The ground-state spin of Ni₁₂ as a truncated tetrahedron

All 12 sites are Ni²⁺ (s = 1). H = Σ J Sᵢ·Sⱼ over 18 bonds (model values, cm⁻¹):
J = 4 on the path 1–2–…–12, 1–11, 1–12, 2–4, 3–9, 5–7, 6–12, 8–10
Without diagonalizing, which total spin from 0 to 12 has the least energy E(S)? M is the total Sᶻ.

Bounds are rounded outwards (lower ones down, upper ones up) unless marked “about”. Differences and the percentage come from the printed bounds.

Lieb–Mattis fails on the loop 1–11–12–1, with its 3 antiferromagnetic bonds. A best collinear state turns 2, 3, 5, 6, 8, 11 down and frustrates 1–12, 2–3, 5–6, 9–10, for an energy −72 + 2×16 = −40 and |M| = 0. A matrix-product state certifies E(0) ≤ −68.781. Any sector with a lower bound above that is out.

Split H − 8M into solvable pieces, whose minima add up to a lower bound. S(A) sums the spins on the sites A, and a ⊗ b → c gives the sizes of two spins and of their sum. M′ is a piece's own M:
  4 S₁·S₂ − 4M′ is least at 1 ⊗ 1 → 0: 4×(−2) − 4×0 = −8; likewise S₃·S₉, S₄·S₅, S₆·S₁₂, S₇·S₈ and S₁₀·S₁₁
  2 S(1,11,12)² − 4M′ is least at spin 0: 2×0 − 4×0 = 0; likewise S(2,3,4)², S(5,6,7)² and S(8,9,10)²
The pieces' fields total 2×4 = 8 on every site. Subtract the squares' s(s+1) terms, 48. The sum is −6×8 − 48 = −96, so at M = S, E(S) ≥ −96 + 8S. That reaches −68.781 at S ≈ 3.40, and excludes S ≥ 4.

A moment bound minimizes ⟨H⟩ requiring only ⟨O†O⟩ ≥ 0 for spin polynomials O of a given degree (at degree 3, scalars and vectors on connected sites), and that S² acts as S(S+1) in the moments used. Optimality adds two facts about a sector's lowest state: ⟨[H, Sᵢ·Sⱼ×Sₖ]⟩ = 0, and ⟨[O, [H, O]]⟩ ≥ 0 for O = Σ c Sᵢ·Sⱼ. Certified bounds on E(S) (costs are for S = 0), with a dash where one wasn't run:
S | multiplets | degree 1 (5 moments, <0.1 s) ≥ | degree 2 (117, 0.1 s) ≥ | + optimality (117, 0.2 s) ≥ | + degree 3 (405, 0.6 s) ≥ | trial ≤
0 | 4213 | −96.001 | −71.795 | −71.356 | −69.774 | −68.781
1 | 11,298 | −94.334 | −70.230 | −69.668 | −68.425 | −66.257
2 | 15,026 | −91.001 | −66.663 | – | – | –
3 | 14,938 | −86.001 | −61.134 | – | – | –
The spins not listed are already excluded.

Degree 1 removes none; degree 2 removes S = 2 and 3; optimality removes none; degree 3 removes S = 1. E(0) is enclosed to 0.993 cm⁻¹ (1.4% of 68.781). So the ground state has S = 0, as the collinear state suggests. The lowest level of another spin lies between −68.425 + 68.781 = 0.356 and −66.257 + 69.774 = 3.517 cm⁻¹ higher. In H − hM, no higher spin crosses before h = 0.356 cm⁻¹, about 0.38 T at g = 2 (0.9337 cm⁻¹ per tesla).

Uncertified, symmetrized ⟨Sᵢ·Sⱼ⟩ at S = 0 in the last relaxation (trial state in brackets), for one bond of each symmetry class: −1.53 (−1.57) on 1–2, −0.69 (−0.65) on 1–11.